27 free fermions in a floor plan of twelve rectangles

A B C · ·
D E F G H
I J K L ·

The lettered columns are 2, 1, 3, 3 and 3 wide, and the rows, from the top, 1, 3 and 1 high. Spinless fermions fill the lowest 27 levels λₙ of the continuum −∇² in their union, which has hard walls. Bound each level and the total energy. Do these levels obey Pólya's conjecture?

Bounds are rounded outwards (lower ones down, upper ones up), and the levels' ratios to Pólya's bound are rounded down. Gaps and percentages come from the printed bounds.

With area 51, the Li–Yau bound on the sum is 2π×27²/51 ≥ 89.81. Cutting the region into rectangles, and freeing each side that isn't entirely wall, lowers every level. A rectangle's levels are π² times the sum of (half-waves/length)² along x and y:

piece | size | hard on | levels/π²
ABCDEFIJK | 6×5 | left, bottom, top | (1/12)² + (1/5)² = 169/3600; (1/4)² + (1/5)² = 41/400; (1/12)² + (2/5)² = 601/3600; (5/12)² + (1/5)² = 769/3600; (1/4)² + (2/5)² = 89/400; (5/12)² + (2/5)² = 1201/3600; (1/12)² + (3/5)² = 1321/3600; (7/12)² + (1/5)² = 1369/3600; (1/4)² + (3/5)² = 169/400; (7/12)² + (2/5)² = 1801/3600; (5/12)² + (3/5)² = 1921/3600; (3/4)² + (1/5)² = 241/400; (1/12)² + (4/5)² = 2329/3600; (7/12)² + (3/5)² = 2521/3600; (1/4)² + (4/5)² = 281/400; too high: (3/4)² + (2/5)² = 289/400
GL | 3×4 | bottom, top | 0 + (1/4)² = 1/16; (1/3)² + (1/4)² = 25/144; 0 + (1/2)² = 1/4; (1/3)² + (1/2)² = 13/36; (2/3)² + (1/4)² = 73/144; 0 + (3/4)² = 9/16; (1/3)² + (3/4)² = 97/144; (2/3)² + (1/2)² = 25/36; too high: 0 + 1 = 1
H | 3×3 | right, bottom, top | (1/6)² + (1/3)² = 5/36; (1/2)² + (1/3)² = 13/36; (1/6)² + (2/3)² = 17/36; (1/2)² + (2/3)² = 25/36; too high: (5/6)² + (1/3)² = 29/36

Hard partitions raise every level:

piece | size | levels/π²
ABCDEFIJK | 6×5 | (1/6)² + (1/5)² = 61/900; (1/3)² + (1/5)² = 34/225; (1/6)² + (2/5)² = 169/900; (1/3)² + (2/5)² = 61/225; (1/2)² + (1/5)² = 29/100; (1/6)² + (3/5)² = 349/900; (1/2)² + (2/5)² = 41/100; (1/3)² + (3/5)² = 106/225; (2/3)² + (1/5)² = 109/225; (2/3)² + (2/5)² = 136/225; (1/2)² + (3/5)² = 61/100; (1/6)² + (4/5)² = 601/900; (5/6)² + (1/5)² = 661/900; (1/3)² + (4/5)² = 169/225; (2/3)² + (3/5)² = 181/225; (5/6)² + (2/5)² = 769/900; (1/2)² + (4/5)² = 89/100; too high: (1/6)² + 1 = 37/36
GL | 3×4 | (1/3)² + (1/4)² = 25/144; (1/3)² + (1/2)² = 13/36; (2/3)² + (1/4)² = 73/144; (1/3)² + (3/4)² = 97/144; (2/3)² + (1/2)² = 25/36; (2/3)² + (3/4)² = 145/144; too high: 1 + (1/4)² = 17/16
H | 3×3 | (1/3)² + (1/3)² = 2/9; (1/3)² + (2/3)² = 5/9; (2/3)² + (1/3)² = 5/9; (2/3)² + (2/3)² = 8/9; too high: (1/3)² + 1 = 10/9

Crouzeix–Raviart levels μₙ on triangles of diameter at most h give 1/λₙ ≤ 1/μₙ + (0.1893h)² (Liu). This proves λ₃₁ ≥ 9.7, which lets the Lehmann–Goerisch method turn 30 piecewise polynomial Ritz functions into lower bounds. Level by level, there are four lower bounds and two upper ones:

n | ≥ cut | ≥ enclosing 12×5 box | ≥ Liu | ≥ Lehmann | ≤ Ritz | ≤ partitioned
1 | 0.463 | 0.463 | 0.561 | 0.56339 | 0.56340 | 0.669
2 | 0.616 | 0.668 | 0.909 | 0.91313 | 0.91314 | 1.492
3 | 1.011 | 1.011 | 1.310 | 1.31679 | 1.31680 | 1.714
4 | 1.370 | 1.491 | 1.731 | 1.73805 | 1.73806 | 1.854
5 | 1.647 | 1.647 | 1.825 | 1.83293 | 1.83294 | 2.194
6 | 1.713 | 1.853 | 2.336 | 2.34868 | 2.34869 | 2.676
7 | 2.108 | 2.108 | 2.432 | 2.44941 | 2.44943 | 2.863
8 | 2.195 | 2.195 | 2.945 | 2.96311 | 2.96312 | 3.565
9 | 2.467 | 2.675 | 3.157 | 3.18127 | 3.18128 | 3.828
10 | 3.292 | 2.862 | 3.626 | 3.65594 | 3.65595 | 4.047
11 | 3.564 | 3.292 | 3.782 | 3.81277 | 3.81279 | 4.650
12 | 3.564 | 3.621 | 4.067 | 4.10557 | 4.10558 | 4.782
13 | 3.621 | 3.753 | 4.363 | 4.40740 | 4.40742 | 5.004
14 | 3.753 | 3.827 | 4.626 | 4.67559 | 4.67561 | 5.484
15 | 4.169 | 4.046 | 4.987 | 5.03626 | 5.03629 | 5.484
16 | 4.660 | 4.169 | 5.134 | 5.19057 | 5.19060 | 5.966
17 | 4.937 | 4.649 | 5.567 | 5.63992 | 5.63997 | 6.021
18 | 5.003 | 4.781 | 5.922 | 6.00397 | 6.00402 | 6.591
19 | 5.266 | 4.937 | 6.088 | 6.16411 | 6.16418 | 6.649
20 | 5.551 | 5.266 | 6.213 | 6.29190 | 6.29197 | 6.854
21 | 5.946 | 5.946 | 6.491 | 6.57496 | 6.57526 | 7.249
22 | 6.385 | 5.965 | 6.777 | 6.87835 | 6.87846 | 7.414
23 | 6.648 | 6.020 | 7.189 | 7.29826 | 7.29856 | 7.940
24 | 6.853 | 6.385 | 7.366 | 7.47671 | 7.47704 | 8.434
25 | 6.853 | 6.590 | 7.580 | 7.71073 | 7.71112 | 8.773
26 | 6.911 | 6.911 | 7.751 | 7.88299 | 7.88328 | 8.784
27 | 6.933 | 6.933 | 8.224 | 8.36634 | 8.36697 | 9.939

Below, bracketing sums the cut and partitioned columns, and the finer Liu row and the last row sum theirs. The other rows are separate runs. Rows with a polynomial degree use Lehmann–Goerisch and Ritz, on meshes that are plain or graded towards the re-entrant corners. Liu's totals are compared with the last upper bound.

method | size | total ≥ | total ≤ | gap/upper | time
bracketing | 3 and 3 pieces | 107 | 141 | 24% | –
Liu, h = 0.79 | 622 edges | 104.4 | – | 16% | 0.1 s
Liu, h = 0.20 | 10264 edges | 122.9 | – | 1.3% | 2.0 s
degree 2 | 191 functions | no bound, as Ritz value 30 is 10.43 | 130.3 | – | 10 ms
degree 3 | 448 functions | 122.0 | 125.0 | 2.4% | 50 ms
degree 3, graded | 652 functions | 122.9 | 124.9 | 1.6% | 80 ms
degree 5, graded | 2446 functions | 124.4791 | 124.4820 | 0.0023% | 0.3 s

Pólya's λₙ ≥ 4πn/51 holds for all 27: in order, the levels are at least 2.28, 1.85, 1.78, 1.76, 1.48, 1.58, 1.42, 1.50, 1.43, 1.48, 1.40, 1.38, 1.37, 1.35, 1.36, 1.31, 1.34, 1.35, 1.31, 1.27, 1.27, 1.26, 1.28, 1.26, 1.25, 1.23, 1.25 times as high. Summed, it would give 93.13, or 75% of the last upper bound.